Delsarte–Yudin and Cohn–Woo three-point bounds for 48 particles on the sphere S³ with the Riesz repulsion 1/r²

N = 48 classical particles lie on the unit sphere in ℝ⁴, and r is the chord between two. The energy E sums 1/r² over all 1128 pairs, and E₀ is its minimum.

Bounds are rounded outwards (lower ones down, upper ones up) after allowing for numerical error, which can move even a round value. The percentages that pairs and triples leave or close come from the printed bounds, and shares of the slack are rounded so that they add up.

With t = x·y = 1 − r²/2, a pair has f(t) = 1/(2 − 2t). The zonal polynomials of S³ are P₁ = t, P₂ = (4t² − 1)/3, P₃ = 2t³ − t, P₄ = (16t⁴ − 12t² + 1)/5, P₅ = (16t⁵ − 16t³ + 3t)/3, P₆ = (64t⁶ − 80t⁴ + 24t² − 1)/7, P₇ = 16t⁷ − 24t⁵ + 10t³ − t, … By the addition theorem, each structure factor S_k = 1 + (1/24) Σ_pairs P_k(t) is a sum of squares. For h = Σ c_k P_k,
E = 1152 c₀ − 24 h(1) + Σ_pairs (f − h) + 24 Σ_(k≥1) c_k S_k,
so E₀ ≥ 1152 c₀ − 24 h(1) if h ≤ f and c₁, c₂, … ≥ 0.

Where should h touch f? The uniform moments are ⟨t^j⟩ = 0, 1/4, 0, 1/8, 0, 5/64, 0, 7/128, … If S₁ to S_m vanished, a particle's 47 partners would have Σ t^j = 48⟨t^j⟩ − 1 = −1, 11, −1, 5, −1, 11/4, −1, 13/8, … up to j = m. Rule m, the Gauss or Radau quadrature for these sums, puts w partners at each root t of a polynomial. As f's derivatives are nonnegative, its Hermite interpolant there is an h ≤ f. Each has c_k ≥ 0, and proves E₀ ≥ 24 Σ w f. The last column is the rule's own 1 + Σ w P_(m+1)(t), which no real configuration can make negative. All entries are calculated from the unrounded t and w.
m | polynomial | t (w) | f(t) | lower bound | S_(m+1)
1 | 47t + 1 | −0.021 (47) | 0.4896 | 552 | −15
2 | (t + 1)(23t − 5) | −1 (9.21), 5/23 (37.79) | 0.2500, 0.6389 | 634 | −16
3 | 43t² + 3t − 10 | −0.518 (22.84), 0.449 (24.16) | 0.3293, 0.9068 | 706.3 | −7.6
4 | (t + 1)(30t² − 7t − 5) | −1 (3.19), −0.308 (25.35), 0.541 (18.46) | 0.2500, 0.3823, 1.090 | 734.6 | −7.5
5 | 34t³ + 6t² − 15t − 1 | −0.727 (10.85), −0.066 (22.57), 0.617 (13.58) | 0.2895, 0.4692, 1.304 | 754.4 | −3.6
6 | (t + 1)(56t³ − 6t² − 21t + 1) | −1 (1.35), −0.585 (13.87), 0.047 (20.13), 0.645 (11.65) | 0.2500, 0.3154, 0.5248, 1.410 | 760.79 | −2.1
7 | 72t⁴ + 40t³ − 39t² − 15t + 2 | −0.860 (4.34), −0.459 (13.81), 0.107 (17.98), 0.656 (10.88) | 0.2688, 0.3427, 0.5601, 1.453 | 762.59 | 2.1
At m = 8, the rule has a root outside (−1, 1). Rule 7 has S₉ = 5.9, S₁₀ = −0.61, S₁₁ = −2.1, S₁₂ = 1.7, S₁₃ = 0.72. Imposing S_k ≥ 0 up to k = 24 gives 763.00.

For an explicit h of degree 6, round the nodes to −1, −0.6, −0.6, 0.05, 0.05, 0.65, 0.65 (doubled where h is tangent). Calculated unrounded and shown to 5 decimals, f's divided differences are
order 0: 0.25, 0.3125, 0.3125, 0.52632, 0.52632, 1.42857, 1.42857
order 1: 0.15625, 0.19531, 0.32895, 0.55402, 1.50376, 4.08163
order 2: 0.09766, 0.20559, 0.34626, 1.5829, 4.29646
order 3: 0.1028, 0.21641, 0.98932, 4.52258
order 4: 0.10821, 0.61832, 2.82662
order 5: 0.30916, 1.76663
order 6: 0.88332
h = 0.25 + 0.15625(t + 1) + 0.09766(t + 1)(t + 0.6) + 0.1028(t + 1)(t + 0.6)² + 0.10821(t + 1)(t + 0.6)²(t − 0.05) + 0.30916(t + 1)(t + 0.6)²(t − 0.05)² + 0.88332(t + 1)(t + 0.6)²(t − 0.05)²(t − 0.65)
= 0.49966 + 0.51268t + 0.39684t² + 0.16474t³ + 0.73757t⁴ + 1.58997t⁵ + 0.88332t⁶
= 0.76008 + 1.09191 P₁ + 1.08516 P₂ + 0.87735 P₃ + 0.57554 P₄ + 0.29812 P₅ + 0.09661 P₆.
Here f − h = (t + 1)(t + 0.6)²(t − 0.05)²(t − 0.65)² f⁽⁷⁾(ξ)/5040 ≥ 0, h(1) = 4.78477 and E₀ ≥ 760.7.

Could real particles follow rule 7? Call its shells A, B, C, D. The polynomials ℓ_a = Σ ℓ_ak P_k that are 1 on shell a and 0 on the others are 0.0745 − 0.3742 P₁ + 0.3881 P₂ − 0.8497 P₃, 0.3346 − 0.3399 P₁ + 0.2866 P₂ + 1.9745 P₃, 0.3099 − 0.0981 P₁ − 1.6547 P₂ − 1.6641 P₃, 0.281 + 0.8122 P₁ + 0.98 P₂ + 0.5393 P₃. Sums of their products would be uniform averages, so a pair in shell c, at t, would carry 48 Σ ℓ_ak ℓ_bk P_k(t)/n_k − ℓ_a(1)δ_bc − ℓ_b(1)δ_ac triangles with the other sides a and b, where n_k = 1, 4, 9, 16 counts harmonics. The table uses the unrounded t and ℓ, and takes each triangle on one of its sides.
ab on c | Gram determinant | count
AA on A | −2.491 | −0.025
AB on A | −1.369 | 0.09
AC on A | −0.332 | −0.149
AD on A | 0.061 | 3.42
BB on A | −0.523 | −0.353
BC on A | 0.123 | 7.046
BD on A | 0.137 | 7.023
CC on A | 0.217 | 10.619
CD on A | −0.303 | 0.465
DD on A | −1.34 | −0.033
BB on B | 0.175 | 3.311
BC on B | 0.613 | 5.416
BD on B | 0.425 | 4.19
CC on B | 0.756 | 5.995
CD on B | 0.283 | 4.359
DD on B | −0.466 | 0.12
CC on C | 0.968 | 5.322
CD on C | 0.562 | 4.497
DD on C | 0.22 | 2.919
DD on D | 0.274 | 4.909
The count is negative for AA on A, AC on A, BB on A and DD on A. The count is positive, although a negative determinant forbids the triangle, for AB on A, CD on A and DD on B.

For three distinct particles x, y, z let u = x·y, v = x·z, p = y·z − uv and q = (1 − u²)(1 − v²). The zonal polynomials of the azimuths about x become Q₀ = 1, Q₁ = p, Q₂ = (3p² − q)/2, Q₃ = (5p³ − 3pq)/2, Q₄ = (35p⁴ − 30p²q + 3q²)/8, Q₅ = (63p⁵ − 70p³q + 15pq²)/8, … Averaged over triples, M_k[i, j] = 46⟨u^i v^j Q_k⟩ + ⟨u^(i+j) (1 − u²)^k⟩ is positive semidefinite, by the same addition theorem, and the Gram determinant requires q ≥ p². A semidefinite program adds this up to total degree D, and interval arithmetic verifies its bound.
D | moments | nearest shells t (w) with w > 0.06, uncertified | lower bound | seconds
14 | 146 | …, −0.47 (6.4), −0.11 (7.6), 0.17 (13.2), 0.66 (10.5), 0.68 (0.1) | no gain | 2.9
16 | 203 | …, −0.12 (6.6), 0.14 (13.2), 0.31 (1), 0.66 (9.5), 0.69 (1.1) | 763.13 | 15

The best of 1000 numerical descents has, numerically, the same distances around every particle. Its pairs lie at t = −1 (×24), −0.707 (×48), −0.683 (×96), −0.612 (×96), −0.354 (×96), −0.183 (×96), 0 (×240), 0.183 (×96), 0.354 (×96), 0.612 (×96), 0.683 (×96), 0.707 (×48), where f = 0.2500, 0.2929, 0.2971, 0.3101, 0.3694, 0.4226, 0.5000, 0.6120, 0.7735, 1.290, 1.577, 1.707 (at the unrounded t). Its verified energy gives 763.13 ≤ E₀ ≤ 764.59. Random positions average 1128.0, so the correlation energy (the amount that the upper bound saves) is 363.4. Pairs alone leave 0.44% of the correlation energy. Triples close 0% of that at D = 14 and 8.2% at D = 16, leaving 0.40%.

At D = 16 the gain over pairs (uncertified) falls to 92% without M₀, 29% without M₁, 38% without M₂, 37% without M₃ and 90% without M₅. It stays above 95% without any one of q ≥ p² and M₄. These tests don't cover the other constraints. S₁ to S₁₀ are 0, 0.00011, 0, 0, 0, 0.0031, 0, 2.9, 3.9, 0 in the relaxed optimum (where 0 means under 10⁻⁴) and 0, 0, 0, 0, 0, 0, 0, 4.7, 0, 2.2 in the trial. On the trial, the certificate's slack comes from penalized triangles (71%), the S_k (28%) and smaller terms (1%). No pair's slack can exceed the gap, so interval bounds on it show that a ground state has every r ≥ 0.36.